Three proposed lower bounds for one electron and charges 1 and 1/2 at R = 2.5

In atomic units and in the continuum, h = −∇²/2 − 1/r₁ − 1/(2r₂), with the centres fixed 2.5 apart. E is its lowest level.
Test these claims.
(a) Each centre binds the electron by at most its own 1s energy, so E ≥ −1/2 − 1/8.
(b) The first atom has at least −1/2, and by Newton's theorem its cloud feels at most (1/2)/2.5 from the other centre, so E ≥ −1/2 − (1/2)/2.5.
(c) By Teller's theorem the total energy, with the repulsion (1/2)/2.5, is at least that of the separated parts, so E ≥ −1/2 − (1/2)/2.5.

Final and intermediate bounds are rounded outwards (lower ones down, upper ones up), with their coefficients and those of P rounded in the safe direction. The gap comes from the printed bounds.

1. A bound that holds. Put ξ = (r₁ + r₂)/2.5, η = (r₂ − r₁)/2.5, x = (1 − η)/2 and ψ = (ξ + c)^σ·e^(βη − pξ)P(x), with σ = 3.75/(2p) − 1. Then hψ/ψ + 2p²/2.5² = (GP/P − f)/(2r₁r₂), where y = 1/(ξ + c),
f = σ[2pc + σ + 1 − 2(p(c² − 1) + cσ)y + (σ − 1)(c² − 1)y²] and GP = x(1 − x)(4(p² − β²)P + 4βP′ − P″) + (1 − 2x)((2β − 1.25)P − P′).
By Barta's inequality, P > 0 and GP ≥ P·max f prove that h is at least −2p²/R², with R the distance between the centres. P comes from the power series, and a polynomial is nonnegative on [0, 1] if its coefficients' running sums are.
At p = 1.5, σ = 3.75/3 − 1 = 0.25, and c = 0.9 gives f ≤ 0.988 + 0.03y + 0.036y² ≤ 1.014 for 0 < y ≤ 1/1.9.
With β = 0.7, P = 1 − 0.864x + 0.834x² − 0.166x³ + 0.237x⁴ has GP − 1.014P = 0.003296x + 0.003664x² − 0.001656x³ + 1.593832x⁴ + 0.11162x⁵ − 1.66848x⁶, with running sums 0, 0.003296, 0.00696, 0.005304, 1.599136, 1.710756, 0.042276.
So E ≥ −2·1.5²/2.5² = −0.72.

2. A trial state. Take e^(−1.4ξ)Y with Y = 1 + 0.8η + 0.7η² + 0.3η³. The volume element is (ξ² − η²)dξ dη. So for charges Z₁ and Z₂ and a decay rate w in ξ, ⟨h⟩ = 2⟨w²(ξ² − 1) + (1 − η²)Y′²/Y² − R(Z₁ + Z₂)ξ − R(Z₁ − Z₂)η⟩/(R²⟨ξ² − η²⟩), with separate averages over ξ and η. The weight e^(−2.8ξ) on ξ > 1 gives ⟨ξ⟩ = 19/14 and ⟨ξ²⟩ = 193/98. Also
Y² = 1 + 1.6η + 2.04η² + 1.72η³ + 0.97η⁴ + 0.42η⁵ + 0.09η⁶ and (1 − η²)Y′² = 0.64 + 2.24η + 2.76η² + 0.28η³ − 2.59η⁴ − 2.52η⁵ − 0.81η⁶.
The weight Y² has mean 1651/875 on |η| < 1, and gives ⟨η⟩ = 4921/9906, ⟨η²⟩ = 2336/4953 and ⟨(1 − η²)Y′²/Y²⟩ = 1621/3302. So
⟨h⟩ ≈ 2(1.4²·0.9694 + 0.49091 − 3.75·1.3571 − 1.25·0.49677)/(2.5²(1.9694 − 0.47163)), and ⟨h⟩ ≤ −0.7091.

3. The claims.
(a) comes to −0.625, and is false: the trial state lies at least 0.0841 below it. Each 1s energy uses the whole kinetic energy, and h has it only once.
(b) comes to −0.7, and is false: the trial state lies at least 0.0091 below it. Newton's theorem needs a spherical cloud, and the electron can move towards the other centre.
(c) comes to −0.7, and is false: the trial state lies at least 0.0091 below it. Teller's theorem is about the Thomas–Fermi functional, not the Schrödinger equation.

Result: −0.72 ≤ E ≤ −0.7091. The gap is 1.5% of the trial state's total binding, 0.7091.